Temple and Schur bounds for Fe₄ as a sulfide-bridged chain

Sites 1, 4 are Fe³⁺ (s = 5/2); sites 2, 3 are Fe²⁺ (s = 2). H = Σ J Sᵢ·Sⱼ over 3 bonds (model values, cm⁻¹):
J = 200 on 3–4
J = 170 on 1–2
J = 45 on 2–3
Bound E(S), the lowest energy of total spin S, and find the ground state's spin.

Bounds are rounded outwards (lower ones down, upper ones up), and the terms of Schur's sum are rounded up. Errors and differences come from the printed numbers.

With S(…) summing spins, H is H₀ = 170 S₁·S₂ + 200 S₃·S₄ plus V = 45 S₂·S₃. If S(1,2) and S(3,4) have spins a and b, H₀ has Kambe's levels ε = 85 a(a+1) + 100 b(b+1) − 2728.75. Also 45 S₂·S₃ ≥ −45×2×(2 + 1) = −270.

By Weyl, a sector's nth level is at least its nth ε − 270; ρ is this bound for n = 2. Its first Kambe state has ⟨H⟩ = η ≥ E, where each bond of V adds J × projection factors × the dot product of the groups it joins. V's squared elements w to other states follow from 6j symbols, and only nonzero ones are listed. Temple gives E ≥ η − Σw/(ρ − η) if η < ρ. The Schur complement gives E ≥ L if L < ρ and Σ w/(ε − 270 − L) ≤ η − L.

S = 0, 5 multiplets: (a, b) = (1/2, 1/2) at ε = −2590, (3/2, 3/2) at −2035, (5/2, 5/2) at −1110, (7/2, 7/2) at 185, …
  η = −2590 + 45×(−4/3)×(−4/3)×(−3/4) = −2650, and ρ = −2305.
  To (3/2, 3/2) at −2035: w = 45²×98/9 = 22050
  Temple: E ≥ −2650 − 22050/345 ≥ −2714.0.
  Schur: L = −2705.2 works, as 22050/400.2 ≤ 55.1 ≤ 55.2.

S = 1, 13 multiplets: (a, b) = (1/2, 1/2) at ε = −2590, (3/2, 1/2) at −2335, (1/2, 3/2) at −2290, (3/2, 3/2) at −2035, …
  η = −2590 + 45×(−4/3)×(−4/3)×(1/4) = −2570, and ρ = −2605.
  To (3/2, 1/2) at −2335: w = 45²×224/81 = 5600
  To (1/2, 3/2) at −2290: w = 45²×224/81 = 5600
  To (3/2, 3/2) at −2035: w = 45²×490/81 = 12250
  Temple fails, as η ≥ ρ.
  Schur: L = −2700 works, as 5600/95 + 5600/140 + 12250/395 ≤ 58.95 + 40 + 31.02 = 129.97 ≤ 130.

S = 2, 18 multiplets: (a, b) = (3/2, 1/2) at ε = −2335, (1/2, 3/2) at −2290, (3/2, 3/2) at −2035, (5/2, 1/2) at −1910, …
  η = −2335 + 45×(2/15)×(−4/3)×(3/4) = −2341, and ρ = −2560.
  To (1/2, 3/2) at −2290: w = 45²×49/9 = 11025
  To (3/2, 3/2) at −2035: w = 45²×28/225 = 252
  To (5/2, 1/2) at −1910: w = 45²×64/25 = 5184
  To (5/2, 3/2) at −1610: w = 45²×98/25 = 7938
  Temple fails, as η ≥ ρ.
  Schur: L = −2605.8 works, as 11025/45.8 + 252/300.8 + 5184/425.8 + 7938/725.8 ≤ 240.73 + 0.84 + 12.18 + 10.94 = 264.69 ≤ 264.8. Weyl's −2605 is better.

Diagonalization certifies −2684.712 ≤ E(0) ≤ −2684.711. Errors from that upper end, relative to η − E ≈ −2650 + 2684.711 = 34.711, with Schur and Ritz keeping the lowest Kambe states exactly:
  Weyl: ≥ −2860 (505%)
  Temple: ≥ −2714.0 (84%)
  1 state: ≥ −2705.2 (59%), ≤ −2650 (100%)
  2 states: ≥ −2684.82 (0.31%), ≤ −2684.12 (1.7%)
  3 states: ≥ −2684.712 (<0.01%), ≤ −2684.710 (<0.01%)
Second-order perturbation theory, −2650 − 22050/555 ≈ −2689.7, is too low by 14% of η − E.

For other spins Weyl gives E(3) ≥ −2305 from (3/2, 3/2), E(4) ≥ −1880 from (5/2, 3/2), E(5) ≥ −1380 from (5/2, 5/2), and no less for the rest. That leaves S = 0 and 1 open. With every sector diagonalized, E(0) ≤ −2684.711 and any other spin has E ≥ −2633.52, so 0 is lowest, by at least 51.191 cm⁻¹.